Bottom of the lowest band, from local energies, in a hexagonal lattice with plane group p3m1

A particle in the infinite continuum has H = −∇² + V, where

V = −0.2 C₁ + 0.2 C₂ − 0.05 C₃
C₁ = cos x + cos y + cos(x − y)
C₂ = sin x − sin y − sin(x − y)
C₃ = sin 2x − sin 2y − sin(2x − 2y)

The coordinates are the phases bᵢ·r of the cell's reciprocal basis, so ∇² = ∂x² + ∂x∂y + ∂y², with energies in units of ħ²b₁²/2m. Reciprocal vectors G = (h, j) have integer entries, and |G|² = h² + hj + j². Bound the least energy E₀, which is measured from V's mean.

Bounds are rounded outwards (lower ones down, upper ones up). Percentages come from the printed numbers.

Term by term V ≥ −(0.2×3 + 0.2×3 + 0.05×3) = −1.35, and subdividing the cell proves V ≥ v = −0.601. To improve on E₀ ≥ −0.601, write H = (∇ + ∇S)†·(∇ + ∇S) + ε, with S real and periodic. Here ε = V + ∇²S − |∇S|² is the local energy of exp(−S). The first term is nonnegative and annihilates exp(−S), so min ε ≤ E₀ ≤ max ε (Barta).

Build S from C₁, C₂ and C₃. Each symmetrized wave C below has −∇²C = tC, so its coefficient in ∇Cᵢ·∇Cⱼ is that in CᵢCⱼ times (tᵢ + tⱼ − t)/2.

wave | t | size at most
C₁ | 1 | 3
C₂ | 1 | 3
C₃ | 4 | 3
C₄ = cos(2x − y) + cos(x − 2y) + cos(x + y) | 3 | 3
C₅ = cos 2x + cos 2y + cos(2x − 2y) | 4 | 3
C₆ = cos(3x − 2y) + cos(3x − y) + cos(2x − 3y) + cos(2x + y) + cos(x − 3y) + cos(x + 2y) | 7 | 6
C₇ = sin(3x − 2y) − sin(3x − y) + sin(2x − 3y) − sin(2x + y) − sin(x − 3y) + sin(x + 2y) | 7 | 6
C₈ = cos 3x + cos 3y + cos(3x − 3y) | 9 | 3
C₉ = sin 3x − sin 3y − sin(3x − 3y) | 9 | 3
C₁₀ = cos(4x − 2y) + cos(2x − 4y) + cos(2x + 2y) | 12 | 3
C₁₁ = cos 4x + cos 4y + cos(4x − 4y) | 16 | 3

C₁² = 3/2 + C₁ + C₄ + (1/2) C₅, so |∇C₁|² = 3/2 + (1/2) C₁ − (1/2) C₄ − (1/2) C₅
C₁C₂ = −C₂ + (1/2) C₃, so ∇C₁·∇C₂ = −(1/2) C₂ − (1/2) C₃
C₁C₃ = (1/2) C₂ − (1/2) C₇ + (1/2) C₉, so ∇C₁·∇C₃ = C₂ + (1/2) C₇ − C₉
C₂² = 3/2 − C₁ + C₄ − (1/2) C₅, so |∇C₂|² = 3/2 − (1/2) C₁ − (1/2) C₄ + (1/2) C₅
C₂C₃ = (1/2) C₁ − C₄ + (1/2) C₆ − (1/2) C₈, so ∇C₂·∇C₃ = C₁ − C₄ − (1/2) C₆ + C₈
C₃² = 3/2 − C₅ + C₁₀ − (1/2) C₁₁, so |∇C₃|² = 6 − 2 C₅ − 2 C₁₀ + 2 C₁₁

For S = s₁C₁ + s₂C₂ + s₃C₃, ε has mean −1.5 s₁² − 1.5 s₂² − 6 s₃², and its terms include C₁ times −0.2 − s₁ − 0.5 s₁² + 0.5 s₂² − 2 s₂s₃, C₂ times 0.2 − s₂ + s₁s₂ − 2 s₁s₃ and C₃ times −0.05 − 4 s₃ + s₁s₂.

The coefficients −0.2, 0.2 and −0.0125 would make ∇²S cancel V. Tuned for a term-by-term estimate, S = −0.2 C₁ + 0.16 C₂ − 0.02 C₃ gives
ε = −0.1008 − 0.0008 C₁ − 0.002 C₃ + 0.0264 C₄ + 0.008 C₅ − 0.0032 C₆ − 0.004 C₇ + 0.0064 C₈ + 0.008 C₉ + 0.0008 C₁₀ − 0.0008 C₁₁.
The waves add up to at most 0.20280 in size, so E₀ ≥ −0.3036.

Tuned for the true minimum, S = −0.17 C₁ + 0.13 C₂ − 0.014 C₃ gives
ε = −0.069876 − 0.03236 C₁ + 0.04314 C₂ − 0.0161 C₃ + 0.01926 C₄ + 0.006392 C₅ − 0.00182 C₆ − 0.00238 C₇ + 0.00364 C₈ + 0.00476 C₉ + 0.000392 C₁₀ − 0.000392 C₁₁.
Subdivision proves −0.1355 ≤ ε ≤ 0.212 everywhere.

Since min ε is concave in S, it can be maximized numerically, and then proved by subdivision. The listed waves join S in order of their terms' sizes in the last ε above. The shortfall is measured from the upper end of −0.096655 ≤ E₀ ≤ −0.096654, which Ritz's method and a Schur complement give in 501 fully symmetric functions (the ground state is positive, so it has that symmetry).

waves in S | rounded coefficients of C₁, C₂, C₃ | E₀ ≥ | relative shortfall | time
C₁, C₂ and C₃ | −0.18, 0.13, −0.014 | −0.1303 | 35% | 26 ms
+ C₄, C₅ | −0.18, 0.14, −0.016 | −0.1156 | 20% | 26 ms
+ C₆, C₇, C₉ | −0.19, 0.15, −0.018 | −0.1027 | 6.3% | 36 ms
+ C₈, C₁₀, C₁₁ | −0.19, 0.15, −0.019 | −0.0991 | 2.5% | 81 ms
+ 11 more from the previous row's ε | −0.19, 0.16, −0.020 | −0.09691 | 0.26% | 0.2 s
+ 22 more from the previous row's ε | −0.19, 0.16, −0.020 | −0.09679 | 0.14% | 1.7 s

The dual of the first row minimizes the energy over densities subject only to the uncertainty relation ⟨−∇²⟩ ≥ (1/4) ⟨C₁⟩²/⟨3/2 + (1/2) C₁ − (1/2) C₄ − (1/2) C₅⟩ and those for other mixtures of C₁, C₂ and C₃. These means are uncertified:

mean of | relaxed density | ground state
C₁ | 1.0 | 0.6
C₂ | −0.11 | −0.28
C₃ | 0.047 | −0.010
−∇² | 0.10 | 0.077

Second-order perturbation theory gives −0.2²×(3/2)/1 − 0.2²×(3/2)/1 − 0.05²×(3/2)/4 ≈ −0.1209, which is provably too low, by about 25% of |E₀|.